Two-sided bounds on the detachment energies of HPN⁻

HPN⁻ lies in the yz plane, with z pointing from P to N and H on the +y side. It has P–H = 1.63 Å, P–N = 1.55 Å and ∠HPN = 113°. Ĥ is the Coulomb Hamiltonian of 12 electrons (12 more are frozen) in 9 orbitals: 6a′² 7a′² 8a′² 9a′² 2a″² 10a′² of Hartree–Fock (RHF) in aug-cc-pVDZ, and the 3 virtual combinations closest to the STO-3G space. Its rounded integrals define a finite-basis problem, not the continuum one. Energies are in eV, with totals counted from E(RHF) = −395.703 Eh. The Fock levels are 6a′ −23.22 (66% on N), 7a′ −12.47 (56% on P), 8a′ −7.41 (51% on N), 9a′ −5.79 (60% on N), 2a″ −4.39 (57% on P), 10a′ −2.52 (50% on N), 3a″ 11.54 (56% on N), 11a′ 15.62 (58% on P) and 12a′ 21.98 (62% on P). Percentages are uncertified weights of orbitals on atoms and, below, of vectors in excitations i → a of the RHF determinant (only the largest are listed).

ψ is the lowest of 1316 ¹A′ states (in Cs). Bound the vertical detachment energies I₁ ≤ I₂ ≤ …, counted within each symmetry, to ²A′ and ²A″ states of HPN in the same orbitals, with trial spaces of up to n + 1 holes and n particles (1h, 2h1p, …) and sharp floors under higher levels. Bounds are rounded outwards. Widths are taken from the printed bounds; other table entries, intermediate steps and diagnostics use unrounded values.

As exceptions, the intervals for I + ε and comparisons between bounds come from the printed numbers. In the tables, the Ritz value θ₁ is an upper bound, and so is rounded up.

A converged Temple bound fixes ψ's energy at −2.5003. Counted from there, Ritz values θ_j are upper bounds on I_j. Let W be the Gram matrix of their residuals, with W₁₁ = σ₁². Let β_m be level m + 1, rounded down after an untimed diagonalization and proved by a Cholesky factorization, so that I_(m+1) ≥ β_m. If θ_m < β_m, the eigenvalues of the m×m matrix θ_j δ_jk − W_jk/√((β_m − θ_j)(β_m − θ_k)) are lower bounds on I₁ to I_m (Lehmann; Temple for m = 1).

²A′ has 3080 states, beginning with 85% 10a′ hole, 81% 9a′ hole, 71% 8a′ hole and 84% 2a″ 10a′ → 3a″, and β₁ = 4.39, β₂ = 5.56 and β₃ = 7.17. The bare 10a′ hole has θ = 2.517 + 2.500, and 30% of its variance is from 2h1p terms; its largest part is 9.8% 2a″² 10a′ → 3a″². At 4h3p, θ₁ = 1.483, θ₂ = 4.461, W₁₁ = 5.175, W₂₂ = 4.033 and |W₁₂| = 0.7050. Temple gives I₁ ≥ 1.483 − 5.175/(4.39 − 1.483) ≈ −0.30. For m = 2 the diagonal is 1.483 − 5.175/4.077 = 0.21 and 4.461 − 4.033/1.099 = 0.79, and the coupling 0.7050/√(4.077×1.099) = 0.333, so I₁ ≥ 0.06 and I₂ ≥ 0.94.
space | size | ms | θ₁ | σ₁ | I₁ ≥ (m = 1) | I₁ ≥ (m = 2) | I₁ ≥ (m = 3) | I₂ without β₁ | I₃ without β₂
1h | 5 | 28 | 5.02 | 11.0 | – | – | – | ≤ 8.30 | ≤ 9.92
2h1p | 67 | 30 | 3.39 | 8.50 | −68.24 | – | – | ≤ 6.21 | ≤ 7.54
3h2p | 422 | 46 | 1.71 | 4.11 | −4.58 | −17.21 | −11.82 | [−2.60, 4.75] | [−1.08, 6.01]
4h3p | 1322 | 410 | 1.49 | 2.27 | −0.30 | 0.06 | 0.34 | [2.22, 4.47] | [3.13, 5.65]
5h4p | 2411 | 3400 | 1.410 | 0.701 | 1.244 | 1.290 | 1.324 | [4.20, 4.41] | [5.21, 5.58]
6h5p | 2965 | 6400 | 1.4044 | 0.238 | 1.3853 | 1.3907 | 1.3945 | [4.381, 4.397] | [5.529, 5.565]
At 5h4p, m = 3 is 1.9 times as tight as Temple.

²A″ has 2968 states, beginning with 90% 2a″ hole, 83% 10a′² → 3a″, 86% 9a′ 10a′ → 3a″ and 76% 9a′ 10a′ → 3a″, and β₁ = 5.57, β₂ = 7.82 and β₃ = 8.42. The bare 2a″ hole has θ = 4.386 + 2.500, and 17% of its variance is from 2h1p terms; its largest part is 6.3% 6a′ 2a″² → 3a″ 12a′. At 4h3p, Temple gives I₁ ≥ 4.595 − 1.635²/(5.57 − 4.595) ≈ 1.85.
space | size | ms | θ₁ | σ₁ | I₁ ≥ (m = 1) | I₁ ≥ (m = 2) | I₁ ≥ (m = 3)
1h | 1 | 11 | 6.89 | 8.79 | – | – | –
2h1p | 47 | 36 | 6.25 | 7.86 | – | −386 | –
3h2p | 382 | 54 | 4.71 | 2.92 | −5.16 | −23.56 | –
4h3p | 1282 | 430 | 4.60 | 1.63 | 1.85 | 3.43 | −3.40
5h4p | 2335 | 3200 | 4.558 | 0.433 | 4.372 | 4.499 | 4.508
6h5p | 2873 | 5800 | 4.5551 | 0.107 | 4.5438 | 4.5516 | 4.5521
At 6h5p, m = 3 is 3.8 times as tight as Temple. At 4h3p, m = 3 is 2.9 times looser than Temple.

The best bounds, including those from β, compare with Koopmans' theorem (ε is the Fock level, as rounded) as follows, for the distinct tabulated levels enclosed to within 2 eV:
state | largest part | I | width/I | Koopmans' −ε | I + ε
1 ²A′ | 85% 10a′ hole | [1.3945, 1.4044] | 0.71% | 2.52 | [−1.1255, −1.1156]
2 ²A′ | 81% 9a′ hole | [4.39, 4.397] | 0.16% | 5.79 | [−1.400, −1.393]
1 ²A″ | 90% 2a″ hole | [4.5521, 4.5551] | 0.066% | 4.39 | [0.1621, 0.1651]
3 ²A′ | 71% 8a′ hole | [5.56, 5.565] | 0.090% | 7.41 | [−1.850, −1.845]

So 2 ²A′ lies at least 0.1551 eV below 1 ²A″, against Koopmans' order.